Resonant atoms and molecules on the triangular tube at filling 1

Each site of the infinite triangular tube (three legs, joined by a triangle of rungs at every step) holds any number of atoms a and molecules b, with n = n_a + 2n_b. A site has 2 leg bonds and 2 rung bonds.
H = −Σ_leg K_ij − 2 Σ_rung K_ij + Σ u_i, with K_ij = a_i†a_j + ½b_i†b_j + h.c. and u = 15n(n − 1) + 30n_b − (15/4)(b†a² + h.c.).
Bound e, the lowest energy per site at mean density ⟨n⟩ = 1.

Bounds and percentage ranges are rounded outwards (lower ends down, upper ends up), and the tail's coefficients down. Gaps and other percentages come from the printed numbers.

Anderson's bound writes H as a sum of overlapping cluster Hamiltonians h, each at least its lowest level. A chemical potential handles the density: replacing u by v = u − 2n shifts e by −2. Each h conserves N = Σ n, so small N can be diagonalized (levels at or near the minimum are rounded down, to certified floors). For the tail of large N, h is bounded by a sum of one-site floors, since ±K_ij ≤ n_i + n_j, and b†a² + h.c. ≤ 4n_b + ¼n_a(n_a − 1) gives u ≥ −(225/16)n + (225/16)n².
A leg bond has h = −K₁₂ + (1/6)(v₁ + v₂). On |b, 0⟩, |a, a⟩, |a², 0⟩ (symmetrized) it is [53/6, 0, −(5/8)√2; 0, −2/3, −2; −(5/8)√2, −2, 13/3]. For N = 0…2 the lowest levels are 0, −1.333, −1.3768. For whole n the floor is 2.34375n² − (353/96)n ≥ 3n − 13/3 on each end, so h ≥ 3N − 26/3, which is at least 0.3333 from N = 3 on.
A rung bond has 2 times the h of a leg bond.
So e ≥ 2 − 1.3768 − 2.7536 ≥ −2.131.

For the star of bonds around a site, let h be 0.72u − 8.78n at the centre, plus the mean of 0.06u − 0.1n − K over its 2 leg neighbours, plus the mean of 0.22u − 1.83n − 2K over its 2 rung neighbours. For N = 0…10 the lowest levels are 0, −9.08, −10.478, −11.432, −11.676, −11.734, −11.216, −10.431, −9.249, −7.753, −5.964. For whole n the floor is 10.125n² − 21.905n ≥ 2n − 13.78 on the centre, 0.42187n² − 0.97188n ≥ 2n − 5.1376 on each of 2 tips and 1.5468n² − 3.4619n ≥ 2n − 4.7366 on each of 2 tips, so h ≥ 2N − 33.5284, which is at least −11.5284 from N = 11 on. The stars add up to H with u replaced by u − 10.71n, so e ≥ 10.71 − 11.734 ≥ −1.024.

Trial states bound e from above. The best Gutzwiller product of one-site states that was found has probabilities P(0), P(1), … ≈ 0.045, 0.910, 0.045, <0.001, … with |⟨a⟩| = 0.49 and |⟨b⟩| = 0.01. From its unrounded amplitudes, on-site energy 1.3322 and hopping −1.4575 give e ≤ −0.125. Products of clusters of 2 sites, holding 1/6 of the leg bonds and 1/3 of the rung bonds, give −0.256. A pair gas starts from n = 1 everywhere, each site in its lowest state, with energy 0. Exciting a bond to the normalized first-order correction to its two sites costs Δ = 29.302, with matrix element τ = 1.9922 and 3.9845 on leg and rung bonds. Let ψ be the square root of a distribution that excites disjoint bonds with weight y² each, y = 0.063 and 0.13. As ψ ≥ 0 and no off-diagonal element of H is positive, other hops can be dropped, and a bond that is excited with probability w adds at most w(Δ − 2τ/y). The monomer–dimer recursion gives w ≥ 0.0036785 and 0.015852. With 1 and 1 bonds per site that adds at most −0.6320, so e ≤ −0.632. Matrix-product states of bond dimension 2, 4, 8 and 12 give −0.455, −0.785, −0.815 and −0.828.

In the table, a cluster's bonds first have equal weights within a class, each with its share of its ends. Then each u, n and bond gets its own weight. The chemical potential is optimized for every entry. Sectors up to the listed N (lower for a row's smaller clusters) are certified one by one, on symmetric states, which hold the lowest level by Perron–Frobenius. A star's rim is the bonds among its tips. Gaps from the reweighted bounds to −0.828 are relative to T = 1.86, the size of the hopping energy in the matrix-product state.
clusters | sites | N ≤ | states in the largest sector | e ≥ (equal) | e ≥ (reweighted) | gap | seconds
bonds | 2, 2 | 18 | 195 | −2.131 | −2.131 | 70% | 0.4
pairs of adjacent bonds of one class | 3, 3 | 6 | 66 | −1.589 | −1.480 | 35% | 0.2
triangles + leg bonds | 3, 2 | 6 | 27 | −1.695 | −1.695 | 47% | 0.07
4-rings | 4 | 8 | 282 | −1.383 | −1.383 | 30% | 0.1
stars | 5 | 11 | 5321 | −1.138 | −1.024 | 11% | 2
stars with their rims | 5 | 11 | 5321 | −1.139 | −1.017 | 10% | 2
sections 2 sites long | 6 | 11 | 4832 | −1.007 | −1.007 | 9.6% | 0.5

At the optimum the 6-site cluster has N = 6, and P(n) ≈ 0.043, 0.915, 0.042, <0.001, …, against 0.035, 0.930, 0.035, <0.001, … in the matrix-product state. Thus −1.007 ≤ e ≤ −0.828, and the Gutzwiller bound is too high by 37% to 48% of T.

With the hopping scaled by s, using reweighted sections 2 sites long:
s | e ≥ | Gutzwiller e ≤
1/4 | −0.053 | 0.000
1/2 | −0.222 | 0.000
3/4 | −0.531 | 0.000
5/4 | −1.671 | −0.671
3/2 | −2.511 | −1.467
2 | −4.579 | −3.463
As e is concave in s, the true hopping energy at s = 1 is at least (−2.511 + 0.828)/0.5 = −3.366 and at most (−0.828 + 0.222)/0.5 = −1.212.